Anticommuting sets for a cluster–Ising model on a graph of five sites and seven bonds

Each site has a spin ½ with Pauli matrices X, Y, Z, and a string is a product of these. Enclose the lowest eigenvalue E₀ of
  (a) H = −X₁Z₂Z₃Z₄ − Z₁X₂Z₅ − Z₁X₃Z₄Z₅ − Z₁Z₃X₄Z₅ − Z₂Z₃Z₄X₅ − Y₁Y₂ − Y₁Y₃ − Y₁Y₄ − Y₂Y₅ − Y₃Y₄ − Y₃Y₅ − Y₄Y₅
  (b) H = −4X₁Z₂Z₃Z₄ − Z₁X₂Z₅ − 2Z₁X₃Z₄Z₅ − 2Z₁Z₃X₄Z₅ − 4Z₂Z₃Z₄X₅ − X₁X₂ + X₁X₃ + X₁X₄ − X₂X₅ + X₃X₄ + X₃X₅ + X₄X₅

Bounds are rounded outwards (lower ones down, upper ones up). Percentages come from the rounded numbers as printed.

(a) Giving each term its own lowest eigenvalue, E₀ ≥ −12. These terms anticommute:
  X₁Z₂Z₃Z₄ with Y₂Y₅, Y₃Y₅, Y₄Y₅
  Z₁X₂Z₅ with Y₁Y₃, Y₁Y₄, Y₃Y₅, Y₄Y₅
  Z₁X₃Z₄Z₅ with Y₁Y₂, Y₂Y₅
  Z₁Z₃X₄Z₅ with Y₁Y₂, Y₂Y₅
  Z₂Z₃Z₄X₅ with Y₁Y₂, Y₁Y₃, Y₁Y₄
A sum Σ aP of mutually anticommuting strings squares to Σ a², so it is at least −√(Σ a²). Splitting the terms into such groups,
  −Y₁Y₂ − Z₁Z₃X₄Z₅ ≥ −√(1 + 1) = −√2
  −X₁Z₂Z₃Z₄ − Y₃Y₅ ≥ −√(1 + 1) = −√2
  −Y₁Y₄ − Z₂Z₃Z₄X₅ ≥ −√(1 + 1) = −√2
  −Z₁X₂Z₅ − Y₄Y₅ ≥ −√(1 + 1) = −√2
  −Z₁X₃Z₄Z₅ − Y₂Y₅ ≥ −√(1 + 1) = −√2
  −Y₁Y₃ − Y₃Y₄ ≥ −2 (term by term)
and E₀ ≥ −2 − 5√2 ≥ −9.0711.

Putting a = ⟨P⟩ gives Σ⟨P⟩² ≤ 1 on any such set. These inequalities can be added with weights, even where the sets overlap. The weighted sets
  5 × {Y₃Y₄}
  2 × {Z₂Z₃Z₄X₅, Y₁Y₃}
  6 × {Z₂Z₃Z₄X₅, Y₁Y₄}
  4 × {Z₁X₂Z₅, Y₁Y₃}
  7 × {Z₁X₃Z₄Z₅, Y₁Y₂}
  7 × {Z₁Z₃X₄Z₅, Y₂Y₅}
  6 × {X₁Z₂Z₃Z₄, Y₃Y₅}
  2 × {X₁Z₂Z₃Z₄, Y₄Y₅}
  4 × {Z₁X₂Z₅, Y₄Y₅}
add up to 8⟨X₁Z₂Z₃Z₄⟩² + 8⟨Z₁X₂Z₅⟩² + 7⟨Z₁X₃Z₄Z₅⟩² + 7⟨Z₁Z₃X₄Z₅⟩² + 8⟨Z₂Z₃Z₄X₅⟩² + 7⟨Y₁Y₂⟩² + 6⟨Y₁Y₃⟩² + 6⟨Y₁Y₄⟩² + 7⟨Y₂Y₅⟩² + 5⟨Y₃Y₄⟩² + 6⟨Y₃Y₅⟩² + 6⟨Y₄Y₅⟩² ≤ 43. By Cauchy–Schwarz, with each squared coupling divided by its coefficient in that sum,
  ⟨H⟩² ≤ 43·(1/8 + 1/8 + 1/7 + 1/7 + 1/8 + 1/7 + 1/6 + 1/6 + 1/7 + 1/5 + 1/6 + 1/6) = 65489/840,
so E₀ ≥ −8.8297.

For an upper bound, start from the uniform mixture with Y₁Y₂ = Y₁Y₄ = Y₃Y₄ = Y₄Y₅ = 1. With c = cos θ and s = sin θ, U = exp(iθG/2) has U†PU = cP + i·sPG if P anticommutes with G. Apply U in turn for
  G = X₁Y₂X₃Z₄Z₅, c₁ = 21/29, s₁ = −20/29
  G = X₁Z₂Z₃X₄Y₅, c₂ = 12/13, s₂ = −5/13
  G = Y₁Z₂Z₃X₄X₅, c₃ = 12/13, s₃ = −5/13
  G = X₁X₂Y₄Z₅, c₄ = 40/41, s₄ = −9/41
Only products of the fixed strings have nonzero means in the starting state, so ⟨X₁Z₂Z₃Z₄⟩ = −s₂ = 5/13, ⟨Z₁X₂Z₅⟩ = −c₃s₄ = 108/533, ⟨Z₁X₃Z₄Z₅⟩ = ⟨Z₁Z₃X₄Z₅⟩ = −s₁ = 20/29, ⟨Z₂Z₃Z₄X₅⟩ = −s₃c₄ = 200/533, ⟨Y₁Y₂⟩ = c₁c₃ = 252/377, ⟨Y₁Y₃⟩ = ⟨Y₁Y₄⟩ = c₃c₄ = 480/533, ⟨Y₂Y₅⟩ = c₁c₂ = 252/377, ⟨Y₃Y₄⟩ = 1, ⟨Y₃Y₅⟩ = ⟨Y₄Y₅⟩ = c₂c₄ = 480/533. This gives ⟨H⟩ = −5/13 − 108/533 − 20/29 − 20/29 − 200/533 − 252/377 − 480/533 − 480/533 − 252/377 − 1 − 480/533 − 480/533 = −9846/1189 ≤ −8.2809.

Hence −8.8297 ≤ E₀ ≤ −8.2809, a gap of 6.6% of the trial energy's depth below the spectrum's mean (at 0). Numerically (uncertified) E₀ ≈ −8.4687, so the lower bound has 66% of the slack. In the numerical ground state the sets have Σ⟨P⟩² ≈ 1.00, 0.95, 0.95, 0.87, 0.95, 0.95, 0.95, 0.95, 0.87. Equality in the bound would need, among other things, ⟨Z₁X₂Z₅⟩ ≈ 0.61, ⟨X₁Z₂Z₃Z₄⟩ ≈ 0.61 and ⟨Z₂Z₃Z₄X₅⟩ ≈ 0.61, where that state has 0.39, 0.48 and 0.48.

(b) Term by term, E₀ ≥ −20. These terms anticommute:
  X₁Z₂Z₃Z₄ with X₁X₂, X₁X₃, X₁X₄, X₂X₅, X₃X₅, X₄X₅
  Z₁X₂Z₅ with X₁X₂, X₁X₃, X₁X₄, X₂X₅, X₃X₅, X₄X₅
  Z₁X₃Z₄Z₅ with X₁X₂, X₁X₃, X₂X₅, X₃X₄, X₃X₅
  Z₁Z₃X₄Z₅ with X₁X₂, X₁X₄, X₂X₅, X₃X₄, X₄X₅
  Z₂Z₃Z₄X₅ with X₁X₂, X₁X₃, X₁X₄, X₂X₅, X₃X₅, X₄X₅
Grouping the terms,
  X₁X₃ − 4X₁Z₂Z₃Z₄ ≥ −√(1 + 16) = −√17
  X₁X₄ − Z₁X₂Z₅ ≥ −√(1 + 1) = −√2
  X₃X₄ − 2Z₁X₃Z₄Z₅ ≥ −√(1 + 4) = −√5
  −X₂X₅ − 2Z₁Z₃X₄Z₅ ≥ −√(1 + 4) = −√5
  X₃X₅ − 4Z₂Z₃Z₄X₅ ≥ −√(1 + 16) = −√17
  −X₁X₂ + X₄X₅ ≥ −2 (term by term)
and E₀ ≥ −2 − √2 − 2√5 − 2√17 ≥ −16.1326.

The weighted sets
  1 × {X₁Z₂Z₃Z₄, X₁X₃}
  4 × {X₁Z₂Z₃Z₄, X₁X₄}
  4 × {X₁Z₂Z₃Z₄, X₃X₅}
  2 × {Z₂Z₃Z₄X₅, X₁X₂}
  3 × {Z₂Z₃Z₄X₅, X₁X₃}
  4 × {Z₂Z₃Z₄X₅, X₂X₅}
  2 × {Z₁X₂Z₅, X₁X₂}
  4 × {Z₁Z₃X₄Z₅, X₄X₅}
  4 × {Z₁X₃Z₄Z₅, X₃X₄}
add up to 9⟨X₁Z₂Z₃Z₄⟩² + 2⟨Z₁X₂Z₅⟩² + 4⟨Z₁X₃Z₄Z₅⟩² + 4⟨Z₁Z₃X₄Z₅⟩² + 9⟨Z₂Z₃Z₄X₅⟩² + 4⟨X₁X₂⟩² + 4⟨X₁X₃⟩² + 4⟨X₁X₄⟩² + 4⟨X₂X₅⟩² + 4⟨X₃X₄⟩² + 4⟨X₃X₅⟩² + 4⟨X₄X₅⟩² ≤ 28. By Cauchy–Schwarz,
  ⟨H⟩² ≤ 28·(16/9 + 1/2 + 4/4 + 4/4 + 16/9 + 1/4 + 1/4 + 1/4 + 1/4 + 1/4 + 1/4 + 1/4) = 1967/9,
so E₀ ≥ −14.7837.

For an upper bound, start from the state with X₁Z₂Z₃Z₄ = Z₂Z₃Z₄X₅ = Z₁X₂Z₅ = Z₁Z₃X₄Z₅ = Z₁X₃Z₄Z₅ = 1. Apply U in turn for
  G = Z₁Z₄Y₅, c₁ = 40/41, s₁ = 9/41
  G = Z₂Z₃Y₄, c₂ = 40/41, s₂ = 9/41
Then ⟨X₁Z₂Z₃Z₄⟩ = ⟨Z₁X₂Z₅⟩ = ⟨Z₂Z₃Z₄X₅⟩ = c₁c₂ = 1600/1681, ⟨Z₁X₃Z₄Z₅⟩ = c₁ = 40/41, ⟨Z₁Z₃X₄Z₅⟩ = c₂ = 40/41, ⟨X₁X₂⟩ = ⟨X₂X₅⟩ = ⟨X₃X₄⟩ = 0, ⟨X₁X₃⟩ = ⟨X₃X₅⟩ = −s₁c₂ = −360/1681, ⟨X₁X₄⟩ = ⟨X₄X₅⟩ = −c₁s₂ = −360/1681. This gives ⟨H⟩ = −4·(1600/1681) − 1600/1681 − 2·(40/41) − 2·(40/41) − 4·(1600/1681) − 360/1681 − 360/1681 − 360/1681 − 360/1681 ≤ −13.3254.

Hence −14.7837 ≤ E₀ ≤ −13.3254, a gap of 11% of the trial energy's depth below the spectrum's mean (at 0). Numerically E₀ ≈ −13.5796, so the lower bound has 83% of the slack. In the ground state the sets have Σ⟨P⟩² ≈ 0.95, 0.95, 0.95, 0.95, 0.95, 0.95, 0.95, 0.94, 0.93. Equality in the bound would need, among other things, ⟨X₃X₄⟩ ≈ −0.47, ⟨X₁X₃⟩ ≈ −0.47 and ⟨X₁X₄⟩ ≈ −0.47, where that state has −0.13, −0.16 and −0.16.